The transverse-field Ising model on an 11-site fragment of the kagome lattice, at Γ = 0.5

With Pauli matrices on 11 sites, H = C − Γ Σ Xᵢ and C = Σ J ZᵢZⱼ over 15 bonds:
J = 1 on 1–3, 1–4, 2–5, 2–6, 3–4, 4–5, 4–7, 5–6, 5–7, 7–9, 7–10, 8–9, 8–11, 9–10, 9–11
Bound the lowest energy E₀.

Bounds are rounded outwards (lower ones down, upper ones up), and the values g(b) are rounded down before they are summed. Errors come from the printed bounds.

C is least, −5, in 486 configurations, such as {2,4,9} down, which frustrates 1–3, 5–6, 5–7, 7–10, 8–11. So −5 − 11×0.5 = −10.5 ≤ E₀ ≤ −5.5, the energy with every X = 1. Give each site half of its bonds' energy, of size at most ½Σ|J|. Xᵢ anticommutes with that, so E₀ ≥ −7×√(0.5² + 1²) − 4×√(0.5² + 2²) ≥ −16.073. That ignores frustration. Sharing out only 0.1C, and bounding the rest by C's minimum, E₀ ≥ −0.9×5 − 7×√(0.5² + 0.1²) − 4×√(0.5² + 0.2²) ≥ −10.224.

No off-diagonal element is positive, so E₀ ≥ min Hψ/ψ over configurations, for any ψ > 0 (Barta). Take ψ = r^(C/2) with r = 0.61. If flipping site i raises C by 2bᵢ, then Hψ/ψ = Σ g(bᵢ) with g(b) = −b/2 − 0.5×0.61ᵇ, which is at least −2.07 at b = 4, −1.187 at 2, −0.5 at 0, −0.344 at −2, −1.612 at −4. The worst configuration at each value of C:
C | configurations | down spins of the worst | Hψ/ψ
−5 | 486 | {2,4,9} | 2g(4) + g(2) + 8g(0) ≥ −9.327
−1 | 810 | {4,9} | 2g(4) + 6g(0) + 3g(−2) ≥ −8.172
3 | 540 | {2,4} | g(4) + g(2) + 4g(0) + 4g(−2) + g(−4) ≥ −8.245
7 | 180 | {9} | g(4) + 3g(0) + 5g(−2) + 2g(−4) ≥ −8.514
11 | 30 | {1} | g(2) + g(0) + 6g(−2) + 3g(−4) ≥ −8.587
15 | 2 | {} | 7g(−2) + 4g(−4) ≥ −8.856
So Barta's bound is E₀ ≥ −9.327.

The eigenvector certifies −8.81237 ≤ E₀ ≤ −8.81236. It has mean X ≈ 0.78, and weight ≈ 0.89 on the 486 minima of C. Optimized Barta and Rayleigh bounds, with sizes counted after symmetry, and errors from that upper end relative to the 3.31236 that it gains below −5.5:
  log ψ ∝ C (1 parameter): −9.319 (15%) and −8.785 (0.83%)
  a weight per bond (9 parameters): −9.149 (10%) and −8.788 (0.74%)
  + ZᵢZⱼ at distance 2 (15 parameters): −8.949 (4.1%) and −8.8079 (0.13%)
  + all ZᵢZⱼ (20 parameters, 0.1 s): −8.933 (3.6%) and −8.8090 (0.10%)
  + any function of each bᵢ (26 parameters, 0.1 s): −8.844 (0.96%) and −8.8119 (0.014%)
Minimizing ⟨H⟩ subject only to ⟨O†O⟩ ≥ 0 needs no enumeration. It gives −9.547 (22%; 66 moments) with O spanned by 1 and single Paulis, −9.294 (15%; 142 moments) with bond ZZ too and −8.8199 (0.23%; 757 moments, 0.6 s) with all bond strings.

The two simple lower bounds at other fields, each retuned, with wC shared out among the sites and the rest bounded by C's minimum:
Γ | w | anticommutation ≥ | r | Barta ≥ | E₀ ≤
0.25 | 0.05 | −7.62 | 0.51 | −7.10 | −6.78
1 | 0.25 | −15.44 | 0.715 | −14.04 | −13.37
3 | 0.7 | −36.31 | 0.8645 | −34.60 | −34.06
10 | 1 | −111.15 | 0.953 | −110.58 | −110.35